Orientation of ²⁸Si⁸⁰Se in 60 kV/cm

Treat ²⁸Si⁸⁰Se as a rigid linear rotor with B = 5.626 GHz. A static field of 60 kV/cm acts on its dipole of 1.5 D (B3LYP/def2-TZVPPD). The coupling is 0.5034 GHz per D·kV/cm. In units of B, rounded, with constants dropped and nuclear spin ignored,

H = J² − 8.05 cos θ,

where θ is the angle between axis and field. The angular momentum J has projection M = 0 on the field. Bound the lowest energy E in this sector, and its ⟨cos θ⟩. All claims are about this model, not about experiment.

Bounds, including derived ones and the tabulated min U and max U, are rounded outwards (lower ones down, upper ones up). Slacks come from the printed numbers.

Put c = cos θ and write the state's θ dependence as f(c). Then H takes f to −(1 − c²)f″ + 2cf′ + (−8.05c)f. Dropping the derivatives gives E ≥ −8.05, from c = 1. The field-free state f = 1 has ⟨c⟩ = 0 and ⟨c²⟩ = 1/3, so E ≤ 0.000.

For f = exp(∫W dc) the local energy is

U = −8.05c + 2cW − (1 − c²)(W′ + W²),

and Barta's inequalities put E between its least and greatest values on [−1, 1]. The least is concave in W, so finding a good polynomial W is a convex problem.

W = 1.74 gives U = −3.0276 − 4.57c + 3.0276c², with minimum −4.752 at c = 0.75.

W = 2.1385 − 0.409c gives U ≈ −4.16418 − 2.02371c + 3.1789c² − 1.74929c³ + 0.16728c⁴, with minima −4.5913 at c = 0.55 and −4.5910 at c = 1.

W = 2.2879 − 0.7264c + 0.184c² gives U ≈ −4.508086 − 0.518339c + 1.685682c² − 2.320546c³ + 1.335748c⁴ − 0.267315c⁵ + 0.033856c⁶, with minima −4.56434 at c = 0.3 and −4.56454 at c = 0.87.

In the table, Ritz's upper bound uses a polynomial f of one degree more than W. Degree 25 gives E ≤ −4.55734636, which is 4.56 below the field-free state's energy. Slack is the distance from min U up to that bound, relative to 4.56. The moments are those of the dual optimum, an uncertified distribution on the lowest points of U.

degree of W | min U | slack | max U | Ritz | ⟨c⟩ | ⟨c²⟩ | time
0 | −4.76 | 4.4% | 4.6 | −3.75 | 0.753 | 0.567 | 40 ms
1 | −4.592 | 0.76% | 3.0 | −4.475 | 0.748 | 0.609 | 50 ms
2 | −4.5646 | 0.16% | 1.7 | −4.5536 | 0.749 | 0.614 | 70 ms
3 | −4.5596 | 0.049% | 0.7 | −4.557271 | 0.749 | 0.615 | 100 ms
5 | −4.55768 | 0.0073% | −0.9 | −4.55734636 | 0.749 | 0.616 | 100 ms
7 | −4.557421 | 0.0016% | −2.2 | −4.55734636 | 0.749 | 0.616 | 300 ms
10 | −4.557358 | 0.00026% | −3.57 | −4.55734636 | 0.749 | 0.616 | 600 ms

The state of degree 25 has ⟨c⟩ = 0.749 and ⟨c²⟩ = 0.616. Altogether −4.557358 ≤ E ≤ −4.55734636, or about −25.64 GHz for ²⁸Si⁸⁰Se. Barta's lower bound is closer than Ritz's upper one at degree 0 and 1. The constant W = 8.05/2 would make U flat, and the bound exact, if the cos²θ coupling were W² ≈ 16.2 in place of 0.

E is concave in the coupling x = 8.05 of cos θ, with slope −⟨cos θ⟩. Lower bounds on either side (each from its own W), with the Ritz bound at x (rounded up), therefore enclose the slope. W of degree 0 gives E ≥ −2.58 at x = 5.05 and E ≥ −7.08 at 11.05, so (−2.58 + 4.55)/3 ≤ ⟨cos θ⟩ ≤ (−4.55 + 7.08)/3, or 0.65 ≤ ⟨cos θ⟩ ≤ 0.85. W of degree 1 gives E ≥ −2.44 at x = 5.05 and E ≥ −6.9 at 11.05, so (−2.44 + 4.55)/3 ≤ ⟨cos θ⟩ ≤ (−4.55 + 6.9)/3, or 0.703 ≤ ⟨cos θ⟩ ≤ 0.784. W of degree 10 gives E ≥ −4.534891 at x = 8.02 and E ≥ −4.579839 at 8.08, so (−4.534891 + 4.557346)/0.03 ≤ ⟨cos θ⟩ ≤ (−4.557346 + 4.579839)/0.03, or 0.7485 ≤ ⟨cos θ⟩ ≤ 0.7498. The mean dipole of ²⁸Si⁸⁰Se along the field is between 1.1227 and 1.1247 D.

Gaps and ratios use the printed bounds unless stated. Intermediate decimals and uncertified values are each rounded from full precision. The final lower bound is the table's at degree 10.